Which of P, Q, G, T1 and T2 are needed: 7 electrons in 7 orbitals of the propargyl radical with its C2–C3 bond stretched to 3.25 Å

The propargyl radical (C₃H₃, SMILES C#C[CH2], with its heavy atoms numbered from the left), with its C2–C3 bond stretched from 1.35 to 3.25 Å. It lies in the yz plane. Bond lengths in Å: C1–C2 1.22. We keep 7 electrons in 7 atom-centred combinations of ROHF/cc-pVDZ orbitals of the doublet, and freeze the other 14. They are 1 = sp(C2→C3), 2 = p(C3→C2), 3 = px(C1), 4 = px(C2), 5 = py(C1), 6 = py(C2), 7 = px(C3).

H = Σ h_pq E_pq + ½ Σ (pq|rs)(E_pq E_rs − δ_qr E_ps), where E_pq = a_p†a_q + b_p†b_q, and a and b annihilate up and down electrons. Our bounds are for this finite model, defined by these rounded integrals, with h_pq = h_qp, (pq|rs) = (qp|rs) = (rs|pq) and all others zero. All energies are in millihartree.
h11 = −2526, h22 = −1725, h33 = −2113, h44 = −2453, h55 = −2113, h66 = −2452, h77 = −1557, h12 = −24, h34 = −144, h37 = 2, h47 = −1, h56 = −144
(11|11) = 616, (11|22) = 232, (11|33) = 280, (11|44) = 533, (11|55) = 280, (11|66) = 533, (11|77) = 194, (22|22) = 596, (22|33) = 133, (22|44) = 187, (22|55) = 133, (22|66) = 187, (22|77) = 520, (33|33) = 616, (33|44) = 353, (33|55) = 553, (33|66) = 343, (33|77) = 115, (44|44) = 625, (44|55) = 343, (44|66) = 560, (44|77) = 157, (55|55) = 616, (55|66) = 353, (55|77) = 115, (66|66) = 625, (66|77) = 157, (77|77) = 584
(12|12) = 5, (13|13) = 4, (14|14) = 70, (15|15) = 4, (16|16) = 70, (17|17) = 1, (24|24) = 1, (26|26) = 1, (27|27) = 33, (34|34) = 7, (35|35) = 32, (36|36) = 1, (45|45) = 1, (46|46) = 32, (56|56) = 7
(11|12) = −8, (11|34) = −19, (11|56) = −19, (22|12) = −19, (22|34) = −2, (22|47) = −1, (22|56) = −2, (33|12) = −6, (33|34) = −10, (33|47) = −1, (33|56) = −10, (44|12) = −8, (44|34) = −10, (44|47) = −2, (44|56) = −9, (55|12) = −6, (55|34) = −10, (55|47) = −1, (55|56) = −10, (66|12) = −8, (66|34) = −9, (66|47) = −1, (66|56) = −10, (77|12) = −20, (77|34) = −2, (77|47) = −2, (77|56) = −2
(12|34) = 1, (12|56) = 1, (13|14) = −10, (13|23) = −1, (13|24) = −1, (14|17) = 1, (14|23) = 2, (14|24) = 3, (14|27) = 2, (15|16) = −10, (15|25) = −1, (15|26) = −1, (16|25) = 2, (16|26) = 3, (17|27) = −1, (34|56) = 5, (35|46) = 5, (36|45) = 1

We want the energy E of the lowest doublet to within 4. In which order should the standard conditions be added, and which make others redundant? The variational 2-RDM (two-electron reduced density matrix) lower bound, or bootstrap, is a semidefinite program. Its unknowns are the one- and two-body moments (expectation values), and it minimizes ⟨H⟩ under conditions that the true state meets. The moments that it finds, the minimizer, need not be those of any state. They can be taken real, and averaged over spin rotations and the changes of orbitals' signs that leave H unchanged. For an open shell, averaging over rotations makes the program smaller but the bound weaker. They obey the sum rules ⟨N⟩ = 7, ⟨E_pq N⟩ = 7⟨E_pq⟩ and ⟨S²⟩ = ¾. The usual conditions are ⟨O†O⟩ ≥ 0 for every O that removes two electrons (the P condition), adds two (Q) or moves one (G), and each splits into a singlet and a triplet block by the spin of O. We start with G alone. We leave aside doublet T2, which is by far the largest block. At each step we try several further conditions, and keep the cheapest that meets the target, or else the cheapest that gains at least three quarters as much as the best.

For orbital 1, say, α1 = a1†a1, β1 = b1†b1, α1′ = 1 − α1, n1 = E11, q1 = n1 − 1, S1 is its spin, and s1 projects on single occupation. A configuration lists the number of electrons in each orbital. The upper bound comes from a trial state, here the lowest doublet eigenvector, at −9431.860. Its main configurations, with their weights rounded down, are 1111111 33.4%, 1102111 8.6%, 1111021 8.6%, 1111201 8.0%, 1120111 8.0%, 2011111 7.3%. Numbers are computed in floating point unless they are called proved. Proved bounds are rounded outwards. Unproved energies and gains can be off by 1 in their last digit, as we round them so that they add up. Working uses the printed numbers, an expectation value given without working uses the unrounded moments, and a 0 may be a small number rounded.

Step 1. G alone gives −9491.366, which leaves a gap of 59.506. We show a few of the moments, rounded, in units of 10⁻³. We mostly pick ones that differ a lot from the trial state's, or that a test below depends on.
moment | meaning | trial state | minimizer
q1 | excess electrons in sp(C2→C3) | 163 | 433
q7 | excess electrons in px(C3) | 0 | −199
s1 | sp(C2→C3) singly occupied | 786 | 690
q2q7 | excess electrons in p(C3→C2) times excess electrons in px(C3) | 0 | −1
S2·S7 | spin correlation of p(C3→C2) and px(C3) | 139 | 6
E61² | a pair from sp(C2→C3) to py(C2) | −8 | −209
E72² | a pair from p(C3→C2) to px(C3) | 0 | −408
Against the trial state, the minimizer changes the terms of H that move no electrons by −70.27. Among the others, it saves most on moving a pair from sp(C2→C3) to py(C2) (−14.12), then a pair from sp(C2→C3) to px(C2) (−13.94), then a pair from p(C3→C2) to px(C3) (−13.45).

To find the numbered tests, we scan thousands of simple inequalities at the minimizer, and pick a few that it breaks, favouring short ones with a large estimated gain.

(1) An orbital that is empty or doubly occupied acts as a spin ½ (Anderson's pseudospin), which adding a pair flips. W = ¼[(n2 − 1)(n7 − 1) − (E27² + E72²)] is a product of the pseudospins of p(C3→C2) and px(C3). It is ¼ or −¾ if neither is singly occupied, and otherwise 0. So W ≤ ¼(1 − s7).
⟨¼(1 − s7) − W⟩ = ⟨¼ − ¼ s7 − ¼ q2q7 + ½ E72²⟩ = 250 − ¼(951) − ¼(−1) + ½(−408) = −191.5, which is impossible. The trial state gives 0.1.

(2) This tests a diagonal element of Q on sp(C2→C3), with u = a1†b1†.
⟨u†u⟩ = ⟨α1′β1′⟩ = ⟨1 − α1 − β1 + α1β1⟩ = 1000 − 717 − 717 + 372 = −62, which is impossible. The trial state gives 25.4.

Erdahl's T1 condition is ⟨O†O + OO†⟩ ≥ 0 for any sum O of products of three annihilators. The three-body terms cancel. T2 is like T1, but for products of a creator followed by two annihilators. Doublet or quartet limits O to that spin.
A condition's cost is its number of Lagrange multipliers: one for an equation or inequality, and r(r + 1)/2 for each spin block with r rows, which makes 3724 for P, Q and G. Its least eigenvalue is that of its matrix at the current minimizer, in the moments' units, with a row for each distinct product of operators. Its gain is the rise in the bound when we add it and solve again.
condition | cost | least eigenvalue | gain
singlet P | 406 | −365 | 19.460
triplet P | 231 | −12 | 3.075
singlet Q | 406 | −321 | 22.777
triplet Q | 231 | −9.6 | 0.173
doublet T1 | 6328 | −338 | 38.909
quartet T1 | 630 | −26 | 1.776
quartet T2 | 10878 | −148 | 16.281
We keep doublet T1, and the gap falls to 20.597.

Step 2.
moment | meaning | trial state | minimizer
q1 | excess electrons in sp(C2→C3) | 163 | 310
q6 | excess electrons in py(C2) | −9 | −54
q7 | excess electrons in px(C3) | 0 | −115
s7 | px(C3) singly occupied | 1000 | 947
E61² | a pair from sp(C2→C3) to py(C2) | −8 | −46

(3) An odd number of electrons in py(C1) and py(C2) leaves a net spin. With Y = q5 + q6 + 2 q7 + 1 and T = S5 + S6, Y + 2Tz is odd, so its square is at least 1, and averaging over rotations gives 3Y² + 4T² ≥ 3.
⟨Y²⟩ = ⟨7 + 2 q5 + 2 q6 + 4 q7 − s5 − s6 − 4 s7 + 2 q5q6 + 4 q5q7 + 4 q6q7⟩ = 7000 + 2(11) + 2(−54) + 4(−115) − 653 − 645 − 4(947) + 2(−338) + 4(1) + 4(7) = 724
⟨T²⟩ = ⟨¾ s5 + ¾ s6 + 2 S5·S6⟩ = ¾(653) + ¾(645) + 2(−466) = 41.5
⟨3Y² + 4T² − 3⟩ = 3(724) + 4(41.5) − 3000 = −662, which is impossible. The trial state gives 125.

(4) This tests a diagonal element of P on px(C3), with u = a7b7.
⟨u†u⟩ = ⟨α7β7⟩ = −31, which is impossible. The trial state gives 0.2.

condition | cost | least eigenvalue | gain
singlet P | 406 | −31 | 4.570
triplet P | 231 | −1.8 | 0.097
singlet Q | 406 | −28 | 6.724
triplet Q | 231 | −3.2 | 0.106
quartet T1 | 630 | −12 | 2.455
quartet T2 | 10878 | −29 | 2.198
The last addition has cut the gain of triplet P from 3.075 to 0.097. We keep singlet Q, and the gap falls to 13.873.

Step 3.
moment | meaning | trial state | minimizer
q1 | excess electrons in sp(C2→C3) | 163 | 293
q7 | excess electrons in px(C3) | 0 | −96
s1 | sp(C2→C3) singly occupied | 786 | 667
q2q7 | excess electrons in p(C3→C2) times excess electrons in px(C3) | 0 | −28
E61² | a pair from sp(C2→C3) to py(C2) | −8 | −42

(5) This tests the spins and occupations of sp(C2→C3), p(C3→C2) and px(C3) with the T2 operators u = b1†a1a2, v = b7†a2a7 and w = b5†a2a5, writing (u,v) for ⟨u†v + vu†⟩.
(u,u) = ⟨α1β1′α2 + α1′β1α2′⟩ = ⟨β1 − α1β1 + α1α2 − β1α2⟩ = 646 − 313 + 91 − 404 = 20
(v,v) = ⟨α2α7β7′ + α2′α7′β7⟩ = ⟨β7 + α2α7 − α2β7 − α7β7⟩ = 452 + 244 − 136 − (−27) = 587
(w,w) = ⟨α2α5β5′ + α2′α5′β5⟩ = ⟨β5 + α2α5 − α2β5 − α5β5⟩ = 505 + 239 − 198 − 184 = 362
(u,v) = ⟨a1†b7†b1a7⟩ = 158
(u,w) = ⟨a1†b5†b1a5⟩ = 51
(v,w) = ⟨−a5†b7†b5a7⟩ = 22
For O = 7u − 2v − w, (O,O) = 49(20) + 4(587) + 362 − 28(158) − 14(51) + 4(22) = −1360, which is impossible. The trial state gives 936.

(6) X = α1 + α2 + β2 + α7 + β7 − 2 takes integer values, so X(X − 1) ≥ 0.
⟨½X(X − 1)⟩ = ⟨3 − 2 α1 − 2 α2 − 2 β2 − 2 α7 − 2 β7 + α1α2 + α1β2 + α1α7 + α1β7 + α2β2 + α2α7 + β2α7 + α2β7 + β2β7 + α7β7⟩ = 3000 − 2(646) − 2(442) − 2(442) − 2(452) − 2(452) + 91 + 404 + 211 + 370 + 43 + 244 + 136 + 136 + 244 + (−27) = −16, which is impossible. The trial state gives 0.7.

condition | cost | least eigenvalue | gain
singlet P | 406 | −27 | 3.297
triplet P | 231 | 0.02 | 0.000
triplet Q | 231 | −2.3 | 0.146
quartet T1 | 630 | −15 | 4.297
quartet T2 | 10878 | −39 | 5.030
The last addition has raised the gain of quartet T1 from 2.455 to 4.297. We keep quartet T1, and the gap falls to 9.576.

Step 4. The unit is now 10⁻⁴.
moment | meaning | trial state | minimizer
q1 | excess electrons in sp(C2→C3) | 1627 | 2511
q7 | excess electrons in px(C3) | 1 | −661
s1 | sp(C2→C3) singly occupied | 7864 | 7006
E61² | a pair from sp(C2→C3) to py(C2) | −75 | −402
E73n7 | an electron from px(C1) to px(C3), times electrons in px(C3) | 86 | 151
Against the trial state, the minimizer changes the terms of H that move no electrons by −26.55. Among the others, it saves most on moving a pair from sp(C2→C3) to py(C2) (−2.29), then a pair from sp(C2→C3) to px(C2) (−2.27), then two electrons from sp(C2→C3) to py(C1) and py(C2) (−0.70).

(7) This tests the spins and occupations of px(C1) and px(C3) with the P operators u = a7b7, v = a3b7 and w = b3a7.
⟨u†u⟩ = ⟨α7β7⟩ = −194, which is already impossible
⟨v†v⟩ = ⟨α3β7⟩ = 2294
⟨w†w⟩ = ⟨β3α7⟩ = 2294
⟨u†v⟩ = ⟨a7†a3β7⟩ = 75
⟨u†w⟩ = ⟨−b7†b3α7⟩ = −75
⟨v†w⟩ = ⟨−a3†b7†b3a7⟩ = 134
For O = 17u − v + w, ⟨O†O⟩ = 289(−194) + 2294 + 2294 − 34(75) + 34(−75) − 2(134) = −56846, which is impossible. The trial state gives 2291.

(8) This tests the spins and occupations of sp(C2→C3), p(C3→C2) and px(C3) with the T2 operators u = b1†a1a2, v = b7†a2a7 and w = b3†a2a3.
(u,u) = ⟨α1β1′α2 + α1′β1α2′⟩ = ⟨β1 − α1β1 + α1α2 − β1α2⟩ = 6256 − 2753 + 590 − 3955 = 138
(v,v) = ⟨α2α7β7′ + α2′α7′β7⟩ = ⟨β7 + α2α7 − α2β7 − α7β7⟩ = 4670 + 2423 − 1477 − (−194) = 5810
(w,w) = ⟨α2α3β3′ + α2′α3′β3⟩ = ⟨β3 + α2α3 − α2β3 − α3β3⟩ = 5050 + 2334 − 1930 − 1807 = 3647
(u,v) = ⟨a1†b7†b1a7⟩ = 1319
(u,w) = ⟨a1†b3†b1a3⟩ = 495
(v,w) = ⟨−a3†b7†b3a7⟩ = 134
For O = 9u − 2v − w, (O,O) = 81(138) + 4(5810) + 3647 − 36(1319) − 18(495) + 4(134) = −17793, which is impossible. The trial state gives 11910.

condition | cost | least eigenvalue | gain
singlet P | 406 | −199 | 1.870
triplet P | 231 | 37 | 0.000
triplet Q | 231 | −21 | 0.032
quartet T2 | 10878 | −321 | 1.797
We keep singlet P, and the gap falls to 7.706.

Step 5.
moment | meaning | trial state | minimizer
S3·S6 | spin correlation of px(C1) and py(C2) | −370 | −560
S4·S5 | spin correlation of px(C2) and py(C1) | −370 | −560
S4·S7 | spin correlation of px(C2) and px(C3) | −267 | −99
S6·S7 | spin correlation of py(C2) and px(C3) | −262 | −74
E61² | a pair from sp(C2→C3) to py(C2) | −75 | −272

(9) X = α1 + α3 + α4 + α5 + α6 − 2 takes integer values, so X(X − 1) ≥ 0.
⟨½X(X − 1)⟩ = ⟨3 − 2 α1 − 2 α3 − 2 α4 − 2 α5 − 2 α6 + α1α3 + α1α4 + α1α5 + α1α6 + α3α4 + α3α5 + α3α6 + α4α5 + α4α6 + α5α6⟩ = 30000 − 2(5993) − 2(5049) − 2(4919) − 2(5062) − 2(4905) + 2823 + 3080 + 2832 + 3071 + 71 + 2464 + 2521 + 2535 + 2328 + 69 = −62, which is impossible. The trial state gives 0.6.

condition | cost | least eigenvalue | gain
triplet P | 231 | −21 | 0.072
triplet Q | 231 | −4.4 | 0.004
quartet T2 | 10878 | −142 | 1.151
We keep quartet T2, and the gap falls to 6.555.

We stop here, at our limit of five steps.

The bound falls short of the target.

T2′ extends T2 by letting each of its two squares add its own single annihilators, on any of the same orbitals, to O.
We are left with singlet G, triplet G, doublet T1, singlet Q, quartet T1, singlet P and quartet T2, which cost 21098 and leave 6.555. For comparison, P, Q and G leave 25.476, and all nine blocks leave 6.518. Adding all of T2′ to those, at a cost of 74781, would leave 1.627.

For the member of the multiplet with Sz = S, which S₊ annihilates, instead of the average over rotations, P, Q and G alone would cost 10675 and leave an energy gap of 18.381.

For the conditions that we kept, the Lagrange multipliers write H as a constant plus terms with nonnegative expectation values (a sum-of-squares certificate, too long to print). Rounding them and the trial state, checking in exact arithmetic and rounding the result outwards proves −9438.415 ≤ E ≤ −9431.860.
Evaluating the certificate in the trial state shows where the remaining gap is, rounded so as to add up: 3.235 in singlet G, 0.326 in triplet G, 1.183 in doublet T1, 0.652 in singlet Q, 0.088 in quartet T1, 0.547 in singlet P and 0.524 in quartet T2.